A quantum Hall bilayer at total filling 1 of graphene's N = 3 Landau level, with Yukawa repulsion

Spin-polarized electrons, half in each of two infinite planes, are confined to graphene's N = 3 Landau level, at total filling ν = 1, with no tunnelling. Lengths are in magnetic lengths ℓ, and energies in e²/ℓ. The pair potential is v(r) = exp(−1.5r)/r, with transform v̂(k) = 2π/√(k² + 2.25). The level's form factor is F = 1 − (5/4)x + (1/4)x² − (1/96)x³, with x = k². Between the layers it is v_o = v(√(r² + d²)), for separations d = 0.4, 1.5 and 5. We bound ε, the least interaction energy per particle less the uniform mean field, in this projected model.

Bounds are rounded outwards: lower ones and their terms down, and upper ones (the trial states' energies) up. Gaps and percentages come from the printed numbers.

A particle has on average aₘ ≥ 0 partners of relative angular momentum m in its own layer, and bₘ ≥ 0 in the other. The guiding centres Rⱼ have three nonnegative structure factors s = ⟨|Σⱼσⱼ exp(ik·Rⱼ)|²⟩/N, averaged over angles. In s₊, σ = 1 and the mean density's peak is removed; in s₋, σ = ±1 by layer; and in sₓ, σ flips the layer. With [f] = ∫s f exp(−x/2) dx, x = k² and Laguerre's Lₘ(x),

aₘ = 1 − 2(−1)ᵐ + ([Lₘ]₊ + [Lₘ]₋)/2, bₘ = 1 + ([Lₘ]₊ − [Lₘ]₋)/2, [Lₘ]ₓ = (−1)ᵐ(2 − bₘ).

The last relation holds because swapping a pair's labels is, by the statistics, swapping its positions. Likewise aₘ = 0 for even m. With U_± = F²(v̂ ± v̂_o)/(8π), ε = ε₀ + ([U₊]₊ + [U₋]₋)/2, where ε₀ = −½∫(U₊ + U₋) exp(−x/2) dx = −0.10686, rounded down. Since s ≥ 0, any W ≤ U has [W] ≤ [U], and any Y ≥ 0 has [Y] ≥ 0. A certificate is a W whose moment the constraints bound from below. Interval arithmetic proves each inequality for all x > 0.

d = 0.4.
W₊ = 0.01041L₀ + 0.000005L₁ + 0.006005L₂ − 0.00001L₃ + 0.00593L₄ + 0.00645L₅ + 0.00334L₆ + 0.00011L₇ = 0.03224 − 0.088765x + 0.158465x²/2 − 0.15886x³/6 + 0.09213x⁴/24 − 0.0288x⁵/120 + 0.00411x⁶/720 − 0.00011x⁷/5040 ≤ U₊
W₋ = 0.01046L₀ − 0.000005L₁ + 0.006005L₂ + 0.00001L₃ + 0.00592L₄ + 0.00647L₅ + 0.00334L₆ + 0.00012L₇ = 0.03232 − 0.088945x + 0.158875x²/2 − 0.15939x³/6 + 0.09257x⁴/24 − 0.02903x⁵/120 + 0.00418x⁶/720 − 0.00012x⁷/5040 ≤ U₋
Y = 0.00007L₀ + 0.00001L₁ − 0.00002L₃ − 0.00001L₄ − 0.00002L₅ − 0.00001L₇ = 0.00002 + 0.00026x − 0.00053x²/2 + 0.00061x³/6 − 0.00046x⁴/24 + 0.00023x⁵/120 − 0.00007x⁶/720 + 0.00001x⁷/5040 ≥ 0

x | 0.5 | 1.1 | 2 | 2.9 | 4 | 6.6 | 7.9 | 10
U₊ | 0.04346 | 0.00151 | 0.05936 | 0.09323 | 0.06079 | 0.04563 | 0.2544 | 0.8465
W₊ | 0.00459 | 0.00047 | 0.01393 | 0.02107 | 0.01038 | 0.02406 | 0.1346 | 0.4688
U₋ | 0.01391 | 0.00053 | 0.02317 | 0.03963 | 0.02809 | 0.02434 | 0.1432 | 0.5116
W₋ | 0.00462 | 0.00051 | 0.01400 | 0.02115 | 0.01046 | 0.02423 | 0.1348 | 0.4682
Y | 0.00010 | 0.00010 | 0.00004 | 0.00001 | 0.00002 | 0.00010 | 0.00016 | 0.00041

So [W₊]₊ + [W₋]₋ − [Y]ₓ = 0.07632 − 0.06448ν + 0.00002b₀ + 0.01292a₅ + 0.00023a₇, and ε ≥ −0.10686 + 0.00592 = −0.10094.

d = 1.5.
W₊ = 0.0136L₀ + 0.007855L₂ − 0.000005L₃ + 0.007525L₄ + 0.008375L₅ + 0.004345L₆ + 0.00024L₇ = 0.041935 − 0.11542x + 0.206955x²/2 − 0.209145x³/6 + 0.122975x⁴/24 − 0.039485x⁵/120 + 0.006025x⁶/720 − 0.00024x⁷/5040 ≤ U₊
W₋ = 0.01362L₀ + 0.007865L₂ + 0.000005L₃ + 0.007535L₄ + 0.008385L₅ + 0.004355L₆ + 0.00025L₇ = 0.042015 − 0.11569x + 0.207515x²/2 − 0.209845x³/6 + 0.123535x⁴/24 − 0.039765x⁵/120 + 0.006105x⁶/720 − 0.00025x⁷/5040 ≤ U₋
Y = 0.00002L₀ + 0.00001L₂ − 0.00001L₃ + 0.00001L₄ − 0.00001L₅ + 0.00001L₆ − 0.00001L₇ = 0.00002 + 0.00003x − 0.00012x²/2 + 0.00022x³/6 − 0.00024x⁴/24 + 0.00016x⁵/120 − 0.00006x⁶/720 + 0.00001x⁷/5040 ≥ 0

x | 0.5 | 1 | 2.3 | 4.2 | 6.3 | 10 | 15.3 | 42.4
U₊ | 0.03107 | 0.00002 | 0.05628 | 0.03766 | 0.01698 | 0.6826 | 0.5706 | 5880
W₊ | 0.00605 | −0.00006 | 0.02319 | 0.00922 | 0.01646 | 0.6053 | 0.5623 | 5880
U₋ | 0.02630 | 0.00001 | 0.05187 | 0.03602 | 0.01656 | 0.6755 | 0.5685 | 5880
W₋ | 0.00605 | −0.00007 | 0.02323 | 0.00923 | 0.01655 | 0.6052 | 0.5641 | 5790
Y | 0.00002 | 0.00002 | 0.00001 | 0.00002 | 0.00005 | 0.00083 | 0.00810 | 158

So [W₊]₊ + [W₋]₋ − [Y]ₓ = 0.09874 − 0.08387ν + 0.01676a₅ + 0.00049a₇, and ε ≥ −0.10686 + 0.00743 = −0.09943.

d = 5.
W₊ = 0.013695L₀ + 0.00791L₂ + 0.00757L₄ + 0.008425L₅ + 0.00438L₆ + 0.00025L₇ = 0.04223 − 0.116255x + 0.20853x²/2 − 0.21088x³/6 + 0.124145x⁴/24 − 0.039955x⁵/120 + 0.00613x⁶/720 − 0.00025x⁷/5040 ≤ U₊
W₋ = 0.013705L₀ + 0.00791L₂ + 0.00757L₄ + 0.008425L₅ + 0.00438L₆ + 0.00025L₇ = 0.04224 − 0.116255x + 0.20853x²/2 − 0.21088x³/6 + 0.124145x⁴/24 − 0.039955x⁵/120 + 0.00613x⁶/720 − 0.00025x⁷/5040 ≤ U₋
Y = 0.00001L₀ ≥ 0

x | 0.5 | 1 | 1.8 | 4 | 6.3 | 6.5 | 10 | 15.3
U₊ | 0.02869 | 0.00002 | 0.03115 | 0.04444 | 0.01677 | 0.02812 | 0.6791 | 0.5696
W₊ | 0.00609 | −0.00006 | 0.01411 | 0.01339 | 0.01671 | 0.02773 | 0.6086 | 0.5674
U₋ | 0.02868 | 0.00002 | 0.03115 | 0.04444 | 0.01677 | 0.02812 | 0.6791 | 0.5696
W₋ | 0.00610 | −0.00005 | 0.01412 | 0.01340 | 0.01672 | 0.02774 | 0.6086 | 0.5674
Y | 0.00001 | 0.00001 | 0.00001 | 0.00001 | 0.00001 | 0.00001 | 0.00001 | 0.00001

So [W₊]₊ + [W₋]₋ − [Y]ₓ = 0.09952 − 0.08446ν + 0.01685a₅ + 0.0005a₇, and ε ≥ −0.10686 + 0.00753 = −0.09933.

Upper bounds come from Hartree–Fock states. In a coherent one every electron is in the layers' even superposition, and in a staggered one each layer has its own shifted copy of the pattern. Two crystals that converged poorly are left out.

State | d = 0.4 | d = 1.5 | d = 5
coherent uniform occupation | −0.0755 | −0.0561 | −0.0534
staggered stripes | −0.0760 (period 7.5) | −0.0748 (period 6.9) | −0.0747 (period 6.9)
staggered triangular Wigner crystal | −0.0595 | −0.0580 | −0.0579
staggered square Wigner crystal | −0.0609 | – | –
staggered square crystal of 2-particle bubbles | −0.0653 | −0.0629 | −0.0626

Optimized lower bounds follow, first from the pair constraints up to a given m, and last with one group of them left out.

Constraints | d = 0.4 | d = 1.5 | d = 5 | Time
s ≥ 0 alone | −0.1069 | −0.1069 | −0.1069 | –
m ≤ 1 | −0.1069 | −0.1069 | −0.1069 | 0.2 s
m ≤ 3 | −0.1069 | −0.1069 | −0.1069 | 0.2 s
m ≤ 5 | −0.1053 | −0.1049 | −0.1049 | 0.2 s
m ≤ 7 | −0.1009 | −0.0994 | −0.0993 | 0.4 s
m ≤ 11 | −0.1002 | −0.0980 | −0.0980 | 0.5 s
m ≤ 15 | −0.1001 | −0.0980 | −0.0980 | 0.6 s
m ≤ 19 | −0.1001 | −0.0980 | −0.0980 | 0.8 s
m ≤ 19 without the statistics' zeros | −0.1001 | −0.0986 | −0.0985 | –
m ≤ 18 without aₘ ≥ 0 | −0.1060 | −0.1059 | −0.1059 | –
m ≤ 19 without bₘ ≥ 0 | −0.1002 | −0.0980 | −0.0980 | –
m ≤ 19 without sₓ ≥ 0 | −0.1001 | −0.0980 | −0.0980 | –

With gaps relative to the best trial energy:
At d = 0.4, −0.1001 ≤ ε ≤ −0.0760 (32%), so the coherent uniform state (Halperin's 111) isn't the ground state.
At d = 1.5, −0.0980 ≤ ε ≤ −0.0748 (31%), so the coherent uniform state (Halperin's 111) isn't the ground state.
At d = 5, −0.0980 ≤ ε ≤ −0.0747 (31%), so the coherent uniform state (Halperin's 111) isn't the ground state.

The first amplitudes at the relaxations' optima are uncertified, and 0 means under 0.0005.

m | 0 | 1 | 2 | 3 | 4 | 5 | 6 | 7
pseudopotential Vₘ in a layer | 0.0966 | 0.0277 | 0.0470 | 0.0324 | 0.0458 | 0.0407 | 0.0244 | 0.00900
d = 0.4, Vₘ across | 0.0493 | 0.0198 | 0.0236 | 0.0201 | 0.0222 | 0.0194 | 0.0129 | 0.00694
d = 0.4, aₘ | 0 | 2.26 | 0 | 0.88 | 0 | 0 | 0 | 4.74
d = 0.4, bₘ | 0.29 | 1.72 | 0 | 2.36 | 1.13 | 2.21 | 0.57 | 0.02
d = 1.5, Vₘ across | 0.00812 | 0.00489 | 0.00433 | 0.00395 | 0.00358 | 0.00301 | 0.00231 | 0.00164
d = 1.5, aₘ | 0 | 2.25 | 0 | 1.06 | 0 | 0 | 0 | 3.63
d = 1.5, bₘ | 0.16 | 1.72 | 0.07 | 2.34 | 0.89 | 2.72 | 0.83 | 0.01
d = 5, Vₘ across | 0.0000322 | 0.0000261 | 0.0000220 | 0.0000187 | 0.0000158 | 0.0000133 | 0.0000111 | 9.13×10⁻⁶
d = 5, aₘ | 0 | 2.25 | 0 | 1.06 | 0 | 0 | 0 | 3.63
d = 5, bₘ | 0.03 | 1.57 | 0.50 | 1.96 | 1.58 | 2.36 | 0.52 | 0.55